Local-energy lower bounds in the ¹Pᵉ sector of (p̄, p̄, ⁴He)

Particles 1 and 2 are antiprotons of mass 1, and 3 is a ⁴He nucleus of mass 3.973, idealized as nonrelativistic point charges in continuous space. With ħ, e and the antiproton's mass set to 1,
H = p₁²/2 + p₂²/2 + p₃²/7.946 − 2/r₁ − 2/r₂ + 1/r₁₂,
where r₁ and r₂ are measured from particle 3 and p₃ = −p₁ − p₂.
The ¹Pᵉ sector has L = 1, even parity and symmetry in the positions of 1 and 2. It has no s orbitals, so its continuum starts at E∞ = −0.39945706…, the 2p energy of (p̄, ⁴He), whose reduced mass is about 0.7989. Bound the bottom E₁ of its spectrum from below without knowing any higher level, with gaps relative to the binding energy B = E∞ − E₁.

Bounds and the final range are rounded outwards (lower ends down, upper ends up). Gaps come from the printed numbers.

Barta's inequality. Every function of the sector with L_z = 1 is A times a function of r₁, r₂, r₁₂, with wⱼ = xⱼ + iyⱼ and A = w₁z₂ − z₁w₂. Exchange symmetry forces a node on r₁ = r₂. Take φ = N exp(−S) with N = A(r₂² − r₁²), which needn't be normalizable. Writing ψ = φf gives ⟨H⟩ = ∫ |φ|² Σᵢ|∇ᵢf|²/(2mᵢ) + ⟨Hφ/φ⟩, so E₁ is at least the infimum of the local energy Hφ/φ = V + Σᵢ(ΔᵢS − |∇ᵢS|² + 2∇ᵢS·∇ᵢN/N)/(2mᵢ), as the kinetic energy annihilates N. The poles of the potential V cancel if S's slope in each distance is exactly that pair's reduced mass times its attraction, divided by 1 plus the order of N's zero where that pair meets, here (3973/4973) × 2/2 and −0.5 × 1/3. That gives S₀ ≈ 0.798914r₁ + 0.798914r₂ − (1/6)r₁₂ and, with θᵢ the angle at particle i,
Hφ/φ ≈ −0.8267 + 0.1332 cos θ₁ + 0.1332 cos θ₂ − 0.1607 cos θ₃ + (2 + 0.402172 cos θ₃)/(r₁ + r₂),
whose last term is positive and vanishes far out. The rest is least on a straight line, since a stationary triangle would need all three cosines' coefficients to share a strict sign. With particle 1, 2 or 3 in the middle it is −0.9874, −0.9874 or −0.3996, so E₁ ≥ −0.988. Dropping the repulsion and p₃² gives −13/18, which is better. From above, 142 Hylleraas terms give E₁ ≤ −0.4633748, which sets the scale B ≈ 0.06392.

Cubic corrections. Take S = S₀ + P/(ℓ² + r₁² + r₂²) with ℓ = 10, where the cubic P leaves those slopes unchanged wherever two particles meet. Hφ/φ is concave in P, so the best P solves a convex problem. Its terms were dropped one at a time, always the one least missed on a sample of triangles. The table admits them in the reverse order, and gives the best bound so far:
term added | E₁ ≥ | gap/B
(r₁³ + r₂³) | −0.804 | 5.3
(r₁ + r₂)(r₁r₂ − r₁₂²) | −0.602 | 2.2
r₁₂² | −0.57 | 1.7
r₁₂³ | −0.5543 | 1.4
[r₁r₂(r₁ + r₂ − r₁₂) + r₁₂(r₁² + r₂²)/2] | −0.5351 | 1.1
(r₁² + r₂²) | −0.5342 | 1.1
With all the terms, ℓ = 3 gives −0.565, ℓ = 6 gives −0.5488, ℓ = 30 gives −0.5579 and ℓ = 70 gives −0.625.

Certificates. Clearing denominators turns Hφ/φ − E into a polynomial of degree 12, and its Bernstein coefficients are checked to be nonnegative on boxes of size and shape that cover all triangles, however large. With P's coefficients rounded, which can cost a little,
P = −0.54(r₁³ + r₂³) proves E₁ ≥ −0.804;
P = −0.25(r₁³ + r₂³) − 0.11(r₁ + r₂)(r₁r₂ − r₁₂²) proves E₁ ≥ −0.604;
P = 0.563r₁₂² − 0.487(r₁³ + r₂³) − 0.119r₁₂³ − 0.225(r₁ + r₂)(r₁r₂ − r₁₂²) + 0.136[r₁r₂(r₁ + r₂ − r₁₂) + r₁₂(r₁² + r₂²)/2] proves E₁ ≥ −0.536. On a few triangles, the local energy of S₀ compares as follows with that for the last P, whose three parts use the unrounded slopes:
r₁, r₂, r₁₂ | Hφ/φ for S₀ | S's three slopes | V | terms linear in S | quadratic term | Hφ/φ
3, 6, 9 | −0.222 | 0.766, 0.562, −0.0406 | −0.889 | 0.842 | −0.404 | −0.451
3, 15, 12 | −0.854 | 0.776, 0.254, 0.0402 | −0.717 | 0.738 | −0.447 | −0.426
6, 9, 12 | −0.452 | 0.647, 0.429, 0.0348 | −0.472 | 0.342 | −0.390 | −0.520
9, 12, 15 | −0.545 | 0.576, 0.381, 0.0762 | −0.322222 | 0.203489 | −0.353742 | −0.472475
12, 15, 3 | −0.898 | 0.553, 0.399, −0.0873 | 0.033 | 0.010 | −0.368 | −0.325
18, 24, 30 | −0.593 | 0.567, 0.334, 0.115 | −0.161 | 0.091 | −0.354 | −0.424

What holds the cubic bound down at ℓ = 10. The dual optimum (uncertified) is a distribution over the triangles where Hφ/φ is least, here with r₁ ≤ r₂. Each row merges nearby triangles and shows the heaviest:
weight | r₁, r₂, r₁₂
44% | 6.9, 6.9, 12.4
26% | 1.54, 6.14, 4.60 (flat)
18% | infinitely large, as ≈ 0 : 1.00 : 1.00 (flat)
12% | infinitely large, as 0.22 : 0.88 : 1.00
< 1% | all others

Higher degrees. Take S = S₀ + P/(ℓ² + r₁² + r₂²)ⁿ, with P of degree 2n + 1 and ℓ from a coarse scan:
n | coefficients | ℓ | E₁ ≥ | gap/B | seconds
1 | 6 | 10 | −0.5342 | 1.1 | 1
2 | 23 | 20 | −0.46728 | 0.061 | 3
3 | 55 | 10 | −0.464198 | 0.013 | 20
4 | 106 | 10 | −0.4634544 | 0.0012 | 60
So −0.4634544 ≤ E₁ ≤ −0.4633748. The binding energy lies between 0.0639177 and 0.0639974.